Certifying the spin gap of a C₁₀H₁₀ hydrocarbon with one square in the Hubbard model

The molecule is C₁₀H₁₀, with the SMILES C=CC=C1C(=C)C(=C)C1=C. Its 10 carbons, numbered in that order, have one π orbital each, and the 10 bonds are 1–2–3–4–5–6, 7–8, 9–10, 4–9, 5–7 and 7–9. The Hamiltonian is H = −t Σ hᵢⱼ + U Σ nᵢ↑nᵢ↓, where hᵢⱼ = Σσ (c†ᵢσ cⱼσ + h.c.) hops along a bond. Here t = 1 and U = 1.5, so energies are in units of t.

For 10 π electrons in this finite lattice model, E(S) is the lowest energy with total spin S. Which spin lies lowest, and by how much?

Bounds are rounded outwards (lower ones down, upper ones up). Gaps and percentages come from the rounded numbers.

The Hückel levels are ±2.437, ±1.516, ±1, ±0.805 and ±0.336, so 10 free electrons close a shell below a gap of 0.672. Atom by atom, the frontier orbitals are (0.44, 0.15, −0.39, −0.28, 0.15, 0.44, −0.11, −0.33, 0.15, 0.44) at −0.336 and (0.44, −0.15, −0.39, 0.28, 0.15, −0.44, 0.11, −0.33, 0.15, −0.44) at 0.336. Atoms 1, 3, 5, 8 and 9 form one sublattice, against five in the other, so Lieb's theorem gives S = 0, but not the size of the gap. The table has the first four of the six possible spins.

S | multiplets | free electrons | E(S) ≤ (Lanczos vector)
0 | 19,404 | −12.19 | −8.951
1 | 29,700 | −11.52 | −8.454
2 | 12,375 | −9.91 | −7.330
3 | 1,925 | −7.91 | −5.916

The trial states suggest Δ = E(1) − E(0) ≈ 0.497, but a positive lower bound on Δ needs a lower bound on E(1) above −8.951. We minimize ⟨H⟩ over moments for which ⟨A†B⟩ is a positive semidefinite matrix, and verify the dual solution in interval arithmetic. The sector enters as ⟨A†Z⟩ = 0 for Z = Σnᵢ − 10 and the total Sᶻ − S and S⁺, which annihilate a multiplet's top state. Moments are averaged over particle–hole conjugation and the symmetry (5↔9, 6↔10). Rung 0 draws A and B from 1, cᵢσ, nᵢ, nᵢ↑nᵢ↓, cᵢ↑cᵢ↓ and the spins Sᵢ, and each later rung adds a family, all together with adjoints, spin-rotated images and i ↔ j.

rung | added | moments | seconds | E(0) ≥ | E(1) ≥ | Δ ≥ | Δ ≤
0 | – | 149 and 262 | 0.3 | −12.190 | −11.518 | −2.567 | 3.736
1 | nᵢ↓cᵢ↑ on the 10 atoms | 192 and 353 | 0.4 | −9.226 | −8.770 | 0.181 | 0.772
2 | Sᶻᵢcⱼ↑ + S⁻ᵢcⱼ↓ on the 10 bonds | 332 and 659 | 1.3 | −9.067 | −8.598 | 0.353 | 0.613
3 | Sᶻᵢcₖ↑ + S⁻ᵢcₖ↓ on the 12 pairs i, k two bonds apart | 607 and 1239 | 4.5 | −9.013 | −8.563 | 0.388 | 0.559
4 | c†ᵢσ cⱼσ′ and cᵢσ cⱼσ′ on the 10 bonds | 762 and 1585 | 7.5 | −9.010 | −8.555 | 0.396 | 0.556
5 | c†ⱼ↓cᵢ↑cᵢ↓ on the 10 bonds | 1033 and 2167 | 14 | −9.003 | −8.524 | 0.427 | 0.549
6 | nᵢcⱼ↑ on the 10 bonds | 1374 and 2886 | 30 | −8.985 | −8.498 | 0.453 | 0.531

Rung 1 is the first to prove Δ > 0, and the last bracket is 16% as wide as the expected gap. For the other spins, rung 1 without the condition on S⁺ gives E(S) ≥ −7.663 for all S ≥ 2. So the ground state is a singlet, and these bounds put every other spin at least 0.453 higher. The differences of each rung's two lower bounds, 0.456, 0.469, 0.450, 0.455, 0.479 and 0.487 from rung 1 on, are only estimates. At rung 5, a rotation-invariant mixture with only ⟨S²⟩ ≥ 2 has 1033 moments and gives E(1) ≥ −8.991, a loss of 0.467. Keeping Sᶻ = 1 but dropping the condition on S⁺ gives −8.525, a loss of 0.001.

Some uncertified moments at rung 6, beside the symmetry-averaged trial states', are:

moment | S = 0, optimum | S = 0, trial | S = 1, optimum | S = 1, trial
⟨Sᶻ₁⟩ | 0.000 | 0.000 | 0.230 | 0.238
⟨Sᶻ₂⟩ | 0.000 | 0.000 | −0.013 | −0.022
⟨Sᶻ₃⟩ | 0.000 | 0.000 | 0.164 | 0.175
⟨Sᶻ₄⟩ | 0.000 | 0.000 | 0.073 | 0.071
⟨Sᶻ₅⟩ | 0.000 | 0.000 | −0.007 | −0.012
⟨Sᶻ₆⟩ | 0.000 | 0.000 | 0.218 | 0.226
⟨Sᶻ₇⟩ | 0.000 | 0.000 | 0.003 | −0.004
⟨Sᶻ₈⟩ | 0.000 | 0.000 | 0.120 | 0.112
⟨h₁₂⟩ | 1.623 | 1.642 | 1.351 | 1.361
⟨h₂₃⟩ | 0.968 | 0.950 | 1.214 | 1.223
⟨h₃₄⟩ | 1.411 | 1.436 | 0.984 | 0.960
⟨h₄₅⟩ | 0.750 | 0.733 | 0.912 | 0.927
⟨h₅₆⟩ | 1.577 | 1.601 | 1.330 | 1.333
⟨h₅₇⟩ | 0.697 | 0.679 | 0.758 | 0.744
⟨h₇₈⟩ | 1.611 | 1.632 | 1.470 | 1.504
electrons per orbital at −0.805 | 1.933 | 1.936 | 1.888 | 1.916
electrons per orbital at −0.336 | 1.837 | 1.883 | 1.070 | 1.032
electrons per orbital at 0.336 | 0.163 | 0.117 | 0.930 | 0.968
electrons per orbital at 0.805 | 0.067 | 0.064 | 0.112 | 0.084

For other values of U the first rungs give these lower bounds on Δ.

U | E(0) ≤ | E(1) ≤ | difference | rung 1 | rung 2 | rung 3 | rung 4 | rung 5
1 | −9.918 | −9.372 | 0.546 | 0.374 | 0.463 | 0.485 | 0.489 | 0.510
2 | −8.091 | −7.637 | 0.454 | −0.002 | 0.253 | 0.301 | 0.311 | 0.347
4 | −5.583 | −5.261 | 0.322 | −0.490 | −0.017 | 0.086 | 0.094 | 0.123
8 | −3.220 | −3.041 | 0.179 | −0.661 | −0.157 | −0.007 | −0.006 | 0.009
16 | −1.685 | −1.595 | 0.090 | −0.475 | −0.123 | −0.003 | −0.003 | 0.002